How much frustration a ferromagnet on a bond-depleted triangular lattice survives, J = (J₁, −1, −1, −0.25)

Spins 1/2 sit on an infinite triangular lattice with 1/5 of its bonds removed. Its 2D cell has five sites (A1, A2, B, C1, C2), and A1(1,0) is A1 shifted by (1,0) cells. Each cell's twelve bonds form four symmetry classes:
class 1, J₁ > 0: A1–A1(1,0), A2–A2(1,0) (making chains)
class 2, J₂ = −1: B–C1, B–C1(−1,0), B–C2, B–C2(−1,0) (making one-dimensional strands)
class 3, J₃ = −1: A1–C2(0,−1), A1–C2(−1,−1), A2–C1, A2–C1(−1,0) (making chains)
class 4, J₄ = −0.25: A1–A2, A1–A2(−1,0) (making chains)
H = Σ J Sᵢ·Sⱼ counts each bond once, with ħ = 1. Bound J₁*, the largest J₁ at which the fully polarized state is a ground state.

Bounds, including the single magnon's threshold, are rounded outwards (lower ones down, upper ones up). Gaps and percentages come from the printed bounds, but the figure after “at least” is the exact difference, rounded down.

Let p₁, p₂, p₃, p₄ average the singlet projector Π = 1/4 − S·S by class. A cell's energy exceeds the polarized state's by −2J₁p₁ + 4p₂ + 4p₃ + 0.5 p₄. Three spins obey aΠ₁₂ + bΠ₂₃ ≥ Π₁₃/(1/a + 1/b) for a, b > 0, like conductances in series. The path A1–C2(0,−1)–A1(1,0) spans a class-1 bond. Sharing each ferromagnetic coupling among that path's symmetry copies gives 1 to each of its two class-3 bonds. So J₁* ≥ 1/(2 × 1) = 1/2.

To test a magnon, tilt the spins by small angles proportional to u = 1, 0, 0, 0, 0 on A1, A2, B, C1, C2, changing sign with each step along the first axis. A bond's Π is then proportional to (Δu)², and by class Σ(Δu)² is 4, 0, 2 × 1² = 2 and 2 × 1² = 2. So J₁* ≤ (2 + 0.25 × 2)/4 = 5/8 = 0.625.

Each of these optimized states lies below the polarized one for J₁ over its entry, by interval arithmetic.
state | J₁* ≤
one magnon, with Bloch phases (160°, 80°) per cell | 0.615
two magnons over 3000 nearby relative positions, with Bloch phases (0°, 0°) per cell | 0.600
three magnons over 9000 nearby relative positions, with Bloch phases (0°, 0°) per cell | 0.612
ten unentangled spins, repeated by (2,0) (1,−1), with p₁ = 0.11 | 0.656
one 16-site and one 4-site cluster, repeated by (4,0) (1,−1), with p₁ = 0.43 | 0.636
one 16-site and one 4-site cluster joined by two 4-site and two 3-site gates, repeated by (4,0) (1,−1), with p₁ = 0.44 | 0.625
A search for compact bound states of four magnons found none that beats one magnon.

Spread the coefficients of −2J₁p₁ + 4p₂ + 4p₃ + 0.5 p₄ over a cluster to make an operator W, perhaps with added terms whose weights cancel over equivalent places. If W ≥ 0, then summing its symmetry copies shows that no state lies below the polarized one, so J₁* ≥ J₁. Here are six of 50 clusters tried with tuned weights, each the best trade-off of bound and simplicity in its size range, except V, picked as a weaker contrast:
I, A1 with two of its six neighbours and three further sites: A1, A2, A2(−1,0), C1(−1,0), B, B(−1,0)
II, A1 with its six neighbours and one further site: A1, C2(0,−1), C2(−1,−1), B(0,−1), A1(1,0), A1(−1,0), A2, A2(−1,0)
III, a class-3 bond with its seven neighbours and two further sites: A1, C2(0,−1), A1(1,0), A2, A2(−1,0), A1(−1,0), C2(−1,−1), B(0,−1), B(1,−1), C2(1,−1), A1(2,0)
IV, C1 with its four neighbours and eight further sites: C1, B, B(1,0), C2, A2, A2(1,0), A1(1,0), C1(1,0), C1(−1,0), A2(−1,0), A2(2,0), A1, A1(2,0)
V, B with its four neighbours and eight further sites: B, C1, C2, C1(−1,0), C2(−1,0), B(1,0), B(−1,0), A2, A1(0,1), A1, A1(1,0), A2(0,1), A2(−1,1)
VI, a class-3 bond with its seven neighbours and five further sites: A1, C2(0,−1), A1(1,0), A2, A2(−1,0), A1(−1,0), C2(−1,−1), B(0,−1), B(1,−1), C2(1,−1), A2(1,0), A1(2,0), C1(0,−1), C1(−1,0)
The table has the best J₁ at which a search by Newton's method certified each, to 0.001, with the number of free weights in brackets.
cluster | sites | equal weights | tuned weights | added pair terms | added four-site terms | gap relative to 0.600 | seconds
I | 6 | 0.562 | none free | none free | none free | 6.3% | <0.1
II | 8 | 0.172 | 0.576 (3) | none free | 0.577 (4) | 3.8% | 0.5
III | 11 | 0.221 | 0.583 (14) | 0.585 (33) | not run | 2.5% | 2
IV | 13 | 0.133 | 0.585 (8) | 0.586 (15) | not run | 2.3% | 4
V | 13 | 0.062 | 0.062 (1) | 0.062 (2) | not run | 90% | 0.7
VI | 14 | 0.213 | 0.585 (21) | 0.586 (58) | not run | 2.3% | 25

At J₁ = 0.58, number the sites of IV from 1 to 13 and share out these weights evenly:
Π, class 1, total −1.16: −0.48 over 5–6; −0.62 over 5–10, 6–11; −0.06 over 7–12, 7–13
Π, class 2, total 4: 2 over 1–2, 1–3; 0.02 over 2–4, 3–4; 1.98 over 2–9, 3–8
Π, class 3, total 4: 1.77 over 1–5, 1–6; 1.11 over 5–9, 6–8; 1.12 over 8–11, 9–10
Π, class 4, total 0.5: 0.25 over 5–7, 6–7; 0.16 over 5–12, 6–13; 0.09 over 10–12, 11–13
Interval Cholesky factorization proves W ≥ 0.0045 outside the polarized multiplet, where it vanishes, so J₁* ≥ 0.58. The table's 0.585 comes from a separate certificate at that J₁, with the weights tuned to seven decimals.

The best lower bound is the table's entry for IV with added pair terms, whose certificate isn't printed. So 0.586 ≤ J₁* ≤ 0.600. Cluster IV closes 86% of the distance from 0.5 to 0.600. The softest single magnon found would put the threshold at 0.615, which the state of two magnons proves too high by at least 0.014.